A spin glass with local fields on the square lattice, repeating every 24 sites

The infinite square lattice consists of the integer points (x, y), with metric R² = x² + y². Spins σ = ±1 have H = −Σ J σσ′ − Σ η σ, with bonds on the pairs at R² = 1. The couplings have periods (6,0) and (0,4). Counting x from 0 along each row, the rows y = 0 to 3 of a cell are abcdef, ghijkl, mnopqr, stuvwx. Two letters name a bond, which may cross into the next cell. Unless listed, J = 1 and η = 0.

Sample 1: J = −1 on ew, kl, mr, vw; η = −1 on n; η = 1 on e, k, q, v; η = −2 on g; η = 2 on a, d, j, p, u.
Sample 2: J = −1 on bh, gl, hi, kq, mn, pv, wx; η = −1 on l, n, p, t; η = 1 on b, d; η = −2 on x; η = 2 on f.
Sample 3: J = −1 on af, as, de, hi, ij, lr, pv, qw, sx, tu; η = −1 on h, l, o, p, x; η = 1 on b, r, w; η = −2 on d; η = 2 on n.
Sample 4: J = −1 on ag, dv, mr, ms, rx; η = −1 on i, w; η = 1 on q; η = −2 on e, g, t; η = 2 on b, c, f.

Bound each sample's ground-state energy per cell, E₀, over all configurations of the infinite lattice.

Per cell, E = −S + 2W, where S is the sum of the strengths |J| and |η|, and W is that sum over the broken (positive) terms. A loop with a negative product of J, or a path [a…b] with a negative product of J and its two end fields, must break one of these terms. If such loops and paths are weighted so that those through each term add to at most its strength, their total weight is at most W. Those tried here repeat no letter, paths have at most 6 terms, and loops must close in the infinite lattice.

Sample 1 has S = 65. Its shortest candidate has 3 terms ([ag]), and the best weights give W ≥ 1. Breaking ag in every cell would pay for it, but gives eflk no break. Allowing up to 4, 5 terms (12, 45 candidates) gives 6, 7.
The certificate puts weight 1 on [ag], efxw, klrq, mrxs, pqwv, [ntu], [ghij]. So E₀ ≥ −65 + 2·7 = −51.
Setting σ = +1 on the whole cell breaks ew, kl, mr, vw, g, n (a single letter is a field), so W = 7 and E₀ = −51. The shortest loops and paths proved 14% of W.

Sample 2 has S = 58. Its shortest candidates have 3 terms ([bt], [fl], [fx]), and the best weights give W ≥ 3. Breaking bt, fl, fx in every cell would pay for these, but gives abhg no break. Allowing up to 4, 5 terms (17, 47 candidates) gives 10, 11.
The certificate puts weight 1 on [bt], [fx], abhg, glrm, hion, jkqp, mnts, opvu, qrxw, [dekl], [fasx]. So E₀ ≥ −58 + 2·11 = −36.
Setting σ = +1 only on g, h, m breaks ag, hn, kq, mr, ms, pv, wx, b, d, f, so W = 11 and E₀ = −36. The shortest loops and paths proved 27% of W. A ground state can break terms with spare strength only at zero density, and here these are bc, cd, ci, cu, dj, dv, ef, ew, fl, ij, tu, vw, n, p.

Sample 3 has S = 60. Its shortest candidates have 3 terms ([bh], [hn], [no], [rx], [wx]), and the best weights give W ≥ 3. Breaking no, h, x in every cell would pay for these, but gives abts no break. Allowing up to 4, 5, 6 terms (29, 69, 195 candidates) gives 11, 47/4, 12.
The certificate puts weight 1 on [hn], klrq, mrxs, opvu, [pqwx]; 1/2 on [no], abts, aflg, bcih, cdji, dewv, [bcd], [dvw], [djio], [lfew], [lgmn], aghbts, ghionm, [bafed]. So E₀ ≥ −60 + 2·12 = −36.
Setting σ = +1 only on a, b, g, h, m, n, q, r, s, t breaks as, bc, de, gl, ij, kq, no, pq, pv, rx, h, w, so W = 12 and E₀ = −36. The shortest loops and paths proved 25% of W. Strength is spare on cu, ek, fx, jk, jp, nt, tu, r.

Sample 4 has S = 63. Its shortest candidates have 3 terms ([bt], [ci], [ef], [qw]), and the best weights give W ≥ 4. Breaking bt, ci, ef, qw in every cell would pay for these, but gives abhg no break. Allowing up to 4, 5 terms (23, 53 candidates) gives 10, 11.
The certificate puts weight 1 on [bt], [ci], dewv, glrm, mnts, [cut], [eklf]; 1/2 on [qw], abhg, qrxw, [bhg], [fxw], [bafe], [efag], [fxrq]. So E₀ ≥ −63 + 2·11 = −41.
Setting σ = −1 only on g, m breaks dv, gh, gl, mn, rx, e, i, t, w, so W = 11 and E₀ = −41. The shortest loops and paths proved 36% of W. Strength is spare on as, bc, cd, dj, hi, hn, ij, io, jk, jp, kq, no, op, ou, pq, pv, sx, uv, g.

All this took 0.8 s, with the cell's loops and paths already listed.